Cutting a seven-site cluster with 11 bonds into fragments: lower bounds in the Hubbard model

The seven sites have one orbital each, and the 11 bonds are 1–2–3–4–5, 1–3, 2–4, 2–5, 2–6, 2–7, 3–6 and 3–7. The Hamiltonian is H = −t Σ hᵢⱼ + U Σ nᵢ↑nᵢ↓, where hᵢⱼ = Σσ (c†ᵢσ cⱼσ + h.c.) hops along a bond. Here t = 1 and U = 12, so energies are in units of t.

We bound E₀, the lowest energy of this finite lattice model with five electrons, using interacting pieces of at most four sites.

Bounds are rounded outwards (lower ones down, upper ones up), unless marked “about”. Gaps and percentages come from the printed numbers.

From above, the best determinant found gives −4.569 and a Lanczos vector of spin 1/2 over 735 determinants gives E₀ ≤ −5.750, with a hopping energy of −6.62. For a lower bound, put xᵢ = nᵢ − 1 and qᵢ = xᵢ²/2. Since Σxᵢ = −2, the on-site terms equal 12Σqᵢ − 12, and any multiple μ(Σxᵢ + 2) can be subtracted. If H is cut into pieces, E₀ is at least the sum of their lowest eigenvalues, each taken over all electron numbers N and spins S (Anderson's bound).

Start with the triangles. Each term is shared equally among those of the five pieces that contain it. Here μ = −4.2, which leaves a constant of −3.6. Like pieces share a row.

piece | how many | N, S | energy ≥
−(h₁₂ + h₁₃) − 0.25h₂₃ + 12q₁ + 2.4q₂ + 3q₃ + 4.2x₁ + 0.84x₂ + 1.05x₃ | 3 | 2, 0 | −1.292
−0.25h₂₃ − 0.5h₂₄ − h₃₄ + 2.4q₂ + 3q₃ + 6q₄ + 0.84x₂ + 1.05x₃ + 2.1x₄ | 1 | 2, 0 | −1.127
−0.5h₂₄ − (h₂₅ + h₄₅) + 2.4q₂ + 6q₄ + 12q₅ + 0.84x₂ + 2.1x₄ + 4.2x₅ | 1 | 2, 0 | −1.347

So E₀ ≥ −3.6 − 3×1.292 − 1.127 − 1.347 = −9.950. The pieces' ground states disagree: ⟨h₂₄⟩ is 1.05 in {2, 3, 4} but 1.13 in {2, 4, 5} (the symmetry-averaged trial state has 0.73), and ⟨q₃⟩ is 0.191 in {2, 3, 4} but 0.217 in {2, 3, 7} (the trial state has 0.253). Moving a little of a term to the piece where it contributes the higher energy raises the sum.

The next table tunes the shares, then adds a free-electron piece that spans the whole graph (its minimum is −Σ|one-electron levels|), and then lets overlapping pieces trade terms Sᵢ·Sⱼ, xᵢxⱼ and longer hops that cancel in the sum. Each entry has its own tuned μ.

pieces | how many | sites in each | equal | tuned | free piece | trades | gap/hopping energy | seconds
bonds | 11 | 2 | −11.12 | −10.83 | −7.83 | −7.83 | 31% | 1.0
connected triples | 22 | 3 | −10.23 | −9.78 | −7.78 | −7.48 | 26% | 2.9
triangles | 5 | 3 | −9.95 | −9.88 | −7.79 | −7.78 | 31% | 0.6
connected sets of four | 27 | 4 | −8.47 | −7.16 | −7.08 | −6.88 | 17% | 4.3
fused triangles (joined in pairs where they share a bond) | 7 | 4 | −7.73 | −7.16 | −7.08 | −6.96 | 18% | 0.5

For the connected sets of four, the three steps remove 48%, 3% and 7% of the equal shares' gap. Without the free piece, the tuned bonds, connected triples and triangles do worse than simply dropping U, which gives about −8.91.

Here is a whole certificate on the fused triangles, with the shares from the column “trades” rounded. Here μ = −5.12, which leaves a constant of −1.76. Copies are images under the symmetries of H. A piece's slack is its mean in the symmetry-averaged trial state less its bound.

piece | copies | N, S | energy ≥ | slack
−0.09h₁₂ − 0.03h₁₃ + 0.03h₁₄ − 0.06h₂₃ − 0.12h₂₄ − 0.01h₃₄ + 0.96q₁ + 0.82q₂ + 0.36q₃ + 0.75q₄ + 0.42x₁ + 0.52x₂ + 0.14x₃ + 0.41x₄ − 0.04x₁x₂ + 0.02x₁x₃ − 0.01x₂x₃ + 0.01x₃x₄ + 0.12S₁·S₂ + 0.07S₂·S₃ + 0.22S₂·S₄ − 0.03S₃·S₄ | 3 | 3, 1/2 | −0.298 | 0.064
−0.24(h₁₂ + h₂₆) − 0.32(h₁₃ + h₃₆) − 0.06h₁₆ − 0.13h₂₃ + 5.52(q₁ + q₆) + 1.81q₂ + 2.52q₃ + 2.32(x₁ + x₆) + 0.57x₂ + 0.95x₃ + 0.02(x₁x₂ + x₂x₆) − 0.01(x₁x₃ + x₃x₆) − 0.18x₂x₃ − 0.06(S₁·S₂ + S₂·S₆) − 0.17S₂·S₃ | 3 | 2, 0 | −0.273 | 0.160
−0.39h₂₃ − 0.19h₂₄ − 0.72h₂₅ − 0.61h₃₄ + 0.23h₃₅ − 0.95h₄₅ + 4.11q₂ + 3.36q₃ + 9.75q₄ + 12q₅ + 1.8x₂ + 1.94x₃ + 4x₄ + 5.14x₅ + 0.57x₂x₃ − 0.03x₃x₄ + 0.3S₂·S₃ − 0.66S₂·S₄ + 0.09S₃·S₄ | 1 | 3, 1/2 | −1.181 | 0.136
−0.43(h₁₂ + h₂₆ + h₂₇) − 0.33(h₁₃ + h₃₆ + h₃₇) − 0.03(h₁₄ + h₄₆ + h₄₇) + 0.06(h₁₆ + h₁₇ + h₆₇) − 0.04h₂₃ − 0.45h₂₄ − 0.28h₂₅ − 0.36h₃₄ − 0.23h₃₅ − 0.05h₄₅ + 0.06(x₁ + x₆ + x₇) + 0.05x₂ − 0.09x₃ − 0.11x₄ − 0.02x₅ | 1 | free | −2.380 | 0.474

So E₀ ≥ −1.76 − 3×0.298 − 3×0.273 − 1.181 − 2.380 = −7.034. The slacks of all copies add up to 1.282, which is this certificate's gap up to rounding, and 37% of that lies in the piece on {1, 2, 3, 6} and its images. The best entry in the table of all the cuts gives −6.88 ≤ E₀ ≤ −5.750.